The dipole moment μ_z of maleic anhydride from energy bounds alone

Maleic anhydride, C₄H₂O₃, is the planar ring O–C(O)–CH–CH–C(O), numbered 1 to 5 in that order, with O6 on C2 and O7 on C5. The ring atoms lie on a circle in the yz plane, with z pointing from its centre to O1 and numbers increasing from +z towards +y, and outside bonds are radial. Its bonds, and their symmetric copies, are O1–C2 = 1.38, C2–C3 = 1.49, C3–C4 = 1.35, C2–O6 = 1.19 and C–H = 1.09 Å. Ĥ is the Coulomb Hamiltonian of 8 π electrons (42 more are frozen) in 7 orbitals: π₁² π₂² π₃² π₄² of Hartree–Fock (RHF) in cc-pVDZ, and the 3 virtual π combinations closest to the STO-3G space. Its rounded integrals define a finite-basis problem, not the continuum one. Energies are in mEh, with totals counted from E(RHF) = −377.255 Eh. The Fock levels are π₁ −701 (45% on O1), π₂ −579 (31% each on O6 and O7), π₃ −506 (44% on O1), π₄ −438 (39% each on C3 and C4), π₅ 97 (22% each on C3 and C4), π₆ 280 (30% each on C2 and C5) and π₇ 330 (27% each on C3 and C4). Percentages are uncertified weights of orbitals on atoms and, below, of vectors in excitations i → a of the RHF determinant (only the largest are listed).

ψ is the lowest of 254 ¹A₁ states (in C₂v), and A is the dipole moment μ_z, Σqz over all charges q, about the centre of nuclear charge (in D). Operators are projected on these states. Enclose ⟨A⟩ in ψ from the concavity of the lowest energy of Ĥ + λA, using a sharp floor under the second level and these trial states, found anew at each λ in fixed orbitals: configuration interaction truncated by excitation rank. Bounds are rounded outwards. Widths are taken from the printed bounds; other table entries, intermediate steps and diagnostics use unrounded values.

As exceptions, the worked example's bounds on ⟨A⟩, its δ, each λ* and ratios quoted in the text come from the printed numbers. The Ritz bound U is rounded up, and Temple's L down.

Shell by shell, RHF gives 1.465 (frozen electrons) − 2×2.566 (π₁) − 2×2.045 (π₂) − 2×2.409 (π₃) + 2×4.037 (π₄) ≈ −4.50. A's spectrum lies between A₋ = −20.6 and A₊ = 22.1. With ψ as a trial state, the lowest ¹A₁ level of Ĥ + λ(A + 4.5) obeys E₀(λ) ≤ E₀(0) + λ(⟨A⟩ + 4.5). So ⟨A⟩ is enclosed by a Ritz bound U ≥ E₀(0) and Temple's L = E − σ²/(β − E) ≤ E₀(±λ), where E and σ are a trial state's mean energy and spread. β is the second level (at λ = 0, 29% π₂ → π₅) rounded down, and is proved by an untimed Cholesky factorization after lifting the lowest state. λ is in mEh per D.

CISDT (130 functions) has U = −73.9. At λ = 20, L = −75.70 − 72.556²/(289 + 75.70) ≈ −90.2, so ⟨A⟩ ≥ −4.5 + (−90.2 + 73.9)/20 ≈ −5.4. At λ = −20, L = −88.54 − 85.817²/(238 + 88.54) ≈ −111.1, so ⟨A⟩ ≤ −4.5 + (−73.9 + 111.1)/20 ≈ −2.6.
λ | E | σ | β | L | ⟨A⟩
−100 | −568.3 | 135 | −442 | −712.1 | ≤ 1.9
−50 | −146.3 | 90.1 | 39 | −190.2 | ≤ −2.1
−20 | −88.5 | 85.8 | 238 | −111.1 | ≤ −2.6
−10 | −79.3 | 83.6 | 278 | −98.9 | ≤ −2.0
−5 | −76.1 | 82.2 | 291 | −94.6 | ≤ −0.3
0 | −73.9 | 80.7 | 301 | −91.3 | –
5 | −72.7 | 79.0 | 306 | −89.2 | ≥ −7.6
10 | −72.5 | 77.1 | 306 | −88.2 | ≥ −6.0
20 | −75.7 | 72.6 | 289 | −90.2 | ≥ −5.4
50 | −128.7 | 52.3 | 148 | −138.7 | ≥ −5.8
100 | −508.4 | 31.8 | −321 | −513.8 | ≥ −8.9

Summed over excited states, the uncertified curvature −E₀″(0) is χ = 2×0.939²/479 (24% π₃ → π₆) + 2×2.38²/496 (51% π₄ → π₆) + 2×1.38²/550 (38% π₃ → π₆) + 2×1.06²/576 (15% π₂² → π₅²) + … ≈ 0.0390. If the uncertainty δ = U − L(0) = 17.4 and χ stayed constant, ±λ would give a width of 2δ/λ + χλ, which is least, 2.3, at λ* = √(34.8/0.0390) ≈ 30. Of the actual 2.8, rounding aside, about 56% comes from the errors of L, 30% from curvature and the rest from the error of U.

For each trial space, trying round λ in a range set by λ*, the excitation gap and A's spread, and with the width in units of 0.382, the distance from RHF's −4.500 to the uncertified true −4.118:
trial | dimension | ms each | δ | λ* | best λ tried | lower | upper | width
RHF | 1 | <0.1 | 230 | 110 | ±20 | −18 | 11 | 76
CISD | 49 | 0.5 | 18 | 30 | ±20 | −5.5 | −2.4 | 8.1
CISDT | 130 | 0.8 | 17 | 30 | ±20 | −5.4 | −2.6 | 7.3
CISDTQ | 218 | 2 | 0.42 | 4.6 | ±5 | −4.30 | −3.93 | 0.97
CISDTQ5 | 247 | 3 | 0.34 | 4.2 | ±5 | −4.29 | −3.94 | 0.92

From CISDT to CISDTQ5, δ shrinks 50-fold and the width 8.0-fold. The RHF value, −4.5002, is first excluded by CISDTQ, and CISDTQ5 proves that correlation in this space raises ⟨A⟩ by 0.21 to 0.57 D. ⟨A⟩ is negative, as CISD is the first to prove. Of the uncertified shift, 0.382, changes of occupation (chiefly π₂ −0.052, π₄ −0.079, π₅ +0.094, π₆ +0.046 and π₇ +0.045) supply 0.145. The other 0.237 is off-diagonal, A_pq times the density matrix, with its largest terms from π₄–π₆ (2×1.88×0.0403 ≈ 0.15), π₂–π₅ (2×1.27×0.0442 ≈ 0.11) and π₁–π₃ (2×1.77×(−0.0219) ≈ −0.078).